Rydberg blockade on a king's graph with vacancies (22 atoms), at detuning Δ = 2

22 atoms sit on a square grid of spacing 1 (dots are empty):
  1  2  .  3  4  5
  6  7  .  8  9 10
  .  . 11 12 13 14
 15 16 17 18  . 19
  . 20 21  .  . 22
A radius of 1.6 blockades 48 pairs. No such pair may be doubly excited. In units of half the Rabi frequency, H = −Σ σˣᵢ − Δk on the allowed configurations, where k counts excited atoms and Δ = 2. Bound the lowest energy E₀.

Bounds, including those on Hψ/ψ, ⟨k⟩ and the cliques' levels, are rounded outwards (lower ones down, upper ones up). Widths come from the printed bounds.

Keeping the blockade only inside the cliques {1,2,6,7}, {3,4,8}, {5}, {9,10,13,14}, {11,12,17,18}, {15}, {16,20,21}, {19,22} enlarges the space, which can only lower the energy. Each clique is then a superatom whose drive grows as √size, with lowest level −(2 + √(4 + 4×4))/2 > −3.237, −(2 + √(4 + 4×3))/2 = −3, −(2 + √(4 + 4×2))/2 > −2.733 and −(2 + √(4 + 4×1))/2 > −2.415, so E₀ ≥ −3×3.237 − 2×3 − 2.733 − 2×2.415 = −23.274.

Off-diagonal elements are ≤ 0, so E₀ ≥ min Hψ/ψ for any ψ > 0 (Barta). The N(k) configurations with k excitations leave at most F(k) atoms free to be excited. Take ψ = 1.09ᵏ. Then Hψ/ψ (last column) is lowest for an excited set that leaves the most free:
k | N | such a set | its free atoms | F | −k/1.09 − 2k − 1.09F ≥
0 | 1 | {} | {1…22} | 22 | −23.98
1 | 22 | {22} | {1…18,20,21} | 20 | −24.72
2 | 183 | {15,22} | {1…14,17,18,21} | 17 | −24.37
3 | 738 | {3,5,22} | {1,2,6,7,11…18,20,21} | 14 | −24.02
4 | 1532 | {3,5,14,22} | {1,2,6,7,11,12,15,16,17,18,20,21} | 12 | −24.75
5 | 1607 | {3,5,14,15,22} | {1,2,6,7,11,12,17,18,21} | 9 | −24.4
6 | 784 | {3,5,14,15,21,22} | {1,2,6,7,11,12} | 6 | −24.05
7 | 153 | {3,5,12,14,15,21,22} | {1,2,6,7} | 4 | −24.79
8 | 10 | {1,3,5,11,13,15,21,22} | {} | 0 | −23.34
So this ψ gives E₀ ≥ −24.79. From above, ψ = 2ᵏ weights the rows by N×4ᵏ, mostly k = 4 (4.6%), k = 5 (19.4%), k = 6 (38.0%), k = 7 (29.6%) and k = 8 (7.7%). The unrounded weights give ⟨k⟩ ≥ 6.145, so E₀ ≤ −(2 + 2/2)⟨k⟩ ≤ −18.43.

Now let ψ be any function of k. Barta gives E₀ ≥ −24.26 if every ratio r(k) = ψ(k+1)/ψ(k) has F(k)r(k) ≤ 24.26 − 2k − k/r(k−1). Rounding each down:
  r(0) = 24.26/22 → 1.1027
  r(1) = (24.26 − 2 − 1/1.1027)/20 → 1.0676
  r(2) = (24.26 − 4 − 2/1.0676)/17 → 1.0815
  r(3) = (24.26 − 6 − 3/1.0815)/14 → 1.1061
  r(4) = (24.26 − 8 − 4/1.1061)/12 → 1.0536
  r(5) = (24.26 − 10 − 5/1.0536)/9 → 1.0571
  r(6) = (24.26 − 12 − 6/1.0571)/6 → 1.0973
  r(7) = (24.26 − 14 − 7/1.0973)/4 → 0.9701
and finally 24.26 − 16 − 8/0.9701 ≈ 0.013 ≥ 0. This is a tridiagonal eigenproblem with squared off-diagonals (k+1)F(k) = 22, 40, 51, 56, 60, 54, 42, 32. Rayleigh's upper bound replaces F(k) by its mean (k+1)N(k+1)/N(k), giving 22, 2²×183/22 ≈ 33.3, 3²×738/183 ≈ 36.3, 4²×1532/738 ≈ 33.2, 5²×1607/1532 ≈ 26.2, 6²×784/1607 ≈ 17.6, 7²×153/784 ≈ 9.56, 8²×10/153 ≈ 4.18.

Barta's and Rayleigh's bounds, each optimized separately, with parameters counted after symmetry and widths relative to the 4.528 that driving provably gains below −16:
  ψ(k), from the two tridiagonal eigenvalues (8 parameters): [−24.2578, −18.6384], 124%
  a factor per excited atom (20 parameters, 0.2 s): [−21.6477, −20.4901], 26%
  × a function of k (27 parameters, 0.1 s): [−21.4083, −20.4923], 20%
  × a factor per free atom (42 parameters, 2 s): [−20.6918, −20.5237], 3.7%
  × pair factors at distance 2 in the blockade graph (85 parameters, 14 s): [−20.6378, −20.5246], 2.5%
  eigenvector (all 5030 configurations): [−20.5281, −20.5280]

Eigenvectors also give E₀ ≥ −18.9418 at Δ = 1.75 and −22.1744 at 2.25. By concavity in Δ, the ground state's ⟨k⟩ lies between 4(20.528 − 18.9418) = 6.3448 and 4(22.1744 − 20.528) = 6.5856.